Weighted Anderson clusters for a spin-(1, ½, ½, ½, ½) Heisenberg branched chain with five sites and one pendant spin per cell

Each cell n ∈ ℤ has spins aₙ, bₙ, cₙ, dₙ and fₙ of lengths 1, ½, ½, ½ and ½ (ħ = 1), and

H = Σₙ [aₙ·bₙ + aₙ·cₙ + fₙ·aₙ₊₁ + bₙ·dₙ + cₙ·fₙ].

Bound the ground-state energy per cell, e, by sharing each coupling among its copies in a finite cluster, equally and then optimally.

Gaps and percentage ranges come from the printed, rounded bounds, and the ranges are rounded outwards (lower ends down, upper ends up).

If the translates of K add up to H, then e is at least K's lowest level. All bounds are verified and rounded outwards. On the consecutive sites a₁, b₁, c₁, d₁, f₁, a₂, b₂ (written a₁…b₂), equal shares give

K = (1/2) (a₁·b₁ + a₂·b₂) + a₁·c₁ + f₁·a₂ + b₁·d₁ + c₁·f₁.

The sectors of K begin at −3.46201 for total spin ½ (19 multiplets), −2.875 for 3/2 (24), −1.797 for 5/2 (16), −0.334 for 7/2 (6) and 2 for 9/2 (1). So e ≥ −3.463.

The lowest multiplet has ⟨a₁·b₁⟩ = −0.48 and ⟨a₂·b₂⟩ = −0.99. To first order, moving part of a positive coupling to a copy with a higher mean raises the level. Optimizing and rounding gives

K = 0.9 a₁·b₁ + 0.1 a₂·b₂ + a₁·c₁ + f₁·a₂ + b₁·d₁ + c₁·f₁.

The sectors of K begin at −3.3274 for total spin ½, −3.166 for 3/2, −2.230 for 5/2, −0.402 for 7/2 and 2 for 9/2. So e ≥ −3.328. This cluster's −3.326 in the table below uses the shares before rounding.

Matrix-product states of bond dimension χ give e ≤ −2.791 (χ = 2), −3.067 (χ = 4), −3.137 (χ = 8) and −3.139 (χ = 16 to 48). For 13 of the 28 clusters tried, picked by their results, the table has the lower bound with equal shares, that level's total spin, and the bound with optimized shares. A gap is the distance to −3.139 as a fraction of |e| ≈ 3.139.

cluster | spins | states | equal shares | total spin | gap | optimized | gap | time
f₁…f₂ | 6 | 96 | −3.299 | ½ | 5.1% | −3.299 | 5.1% | 0.02 s
b₁…c₂ | 7 | 192 | −3.781 | 0 | 20% | −3.781 | 20% | 0.01 s
c₁…d₂ | 7 | 192 | −3.299 | degenerate | 5.1% | −3.299 | 5.1% | 0.01 s
d₁…f₂ | 7 | 192 | −3.299 | degenerate | 5.1% | −3.299 | 5.1% | 0.01 s
a₁…b₂ | 7 | 288 | −3.463 | ½ | 10% | −3.326 | 6.0% | 0.04 s
f₁…a₃ | 7 | 288 | −3.225 | ½ | 2.7% | −3.22401 | 2.7% | 0.03 s
c₁…f₂ | 8 | 384 | −3.180 | degenerate | 1.3% | −3.180 | 1.3% | 0.02 s
c₁…a₃ | 9 | 1152 | −3.281 | ½ | 4.5% | −3.180 | 1.3% | 0.09 s
a₁…f₂ | 10 | 2304 | −3.282 | 0 | 4.6% | −3.179 | 1.3% | 0.2 s
c₁…b₃ | 10 | 2304 | −3.471 | degenerate | 11% | −3.179 | 1.3% | 0.2 s
f₁…f₃ | 11 | 4608 | −3.220 | ½ | 2.6% | −3.165 | 0.83% | 0.3 s
f₁…a₄ | 12 | 13824 | −3.193 | ½ | 1.7% | −3.164 | 0.80% | 1 s
c₁…f₃ | 13 | 18432 | −3.186 | ½ | 1.5% | −3.160 | 0.67% | 1 s

So −3.160 ≤ e ≤ −3.139. The lower bound comes from the row c₁…f₃, whose shares are listed below. The cluster b₁…c₂, which cuts a₁·b₁, a₁·c₁ on the left and b₂·d₂, c₂·f₂ on the right, leaves an optimized gap of 0.642, which is 7.6 times the 0.08501 of f₁…a₃, which cuts c₁·f₁ on the left and a₃·b₃, a₃·c₃ on the right. On c₁…b₃ optimizing gains 0.292. With the rest kept equal, reweighting aₙ·bₙ alone recovers 68% of the unrounded gain; fₙ·aₙ₊₁ alone, 15%; cₙ·fₙ alone, 15% (separate gains need not add up).

On c₁…f₃, the rounded shares below, listed from left to right, prove e ≥ −3.160. At the optimum, some state of the lowest level gives all copies of a term one mean. The means are uncertified.

term | copies' means at equal shares | new shares | common mean at the optimum | trial state
aₙ·bₙ | −0.63, −0.63 | 0.5, 0.5 | −0.612 | −0.594
aₙ·cₙ | −0.90, −0.79 | 0.57, 0.43 | −0.852 | −0.863
fₙ·aₙ₊₁ | −0.79, −0.90 | 0.43, 0.57 | −0.852 | −0.863
bₙ·dₙ | −0.55, −0.55 | 0.5, 0.5 | −0.568 | −0.586
cₙ·fₙ | −0.39, −0.18, −0.39 | 0.18, 0.64, 0.18 | −0.275 | −0.235

The classical energy is −2, so fluctuations deepen it by 56.9 to 58.0%. Linear spin-wave theory gives −3.0098, above [−3.160, −3.139].

With coupling J on cₙ·fₙ, the cluster a₁…b₂ has these rounded best shares. The upper bounds use χ ≤ 16.

J | equal-share bound | shares of aₙ·bₙ | e ≥ | e ≤
0.25 | −3.374 | 1, 0 | −3.223 | −3.036
0.5 | −3.390 | 1, 0 | −3.254 | −3.055
1.5 | −3.590 | 0.9, 0.1 | −3.464 | −3.289
2 | −3.772 | 0.9, 0.1 | −3.651 | −3.496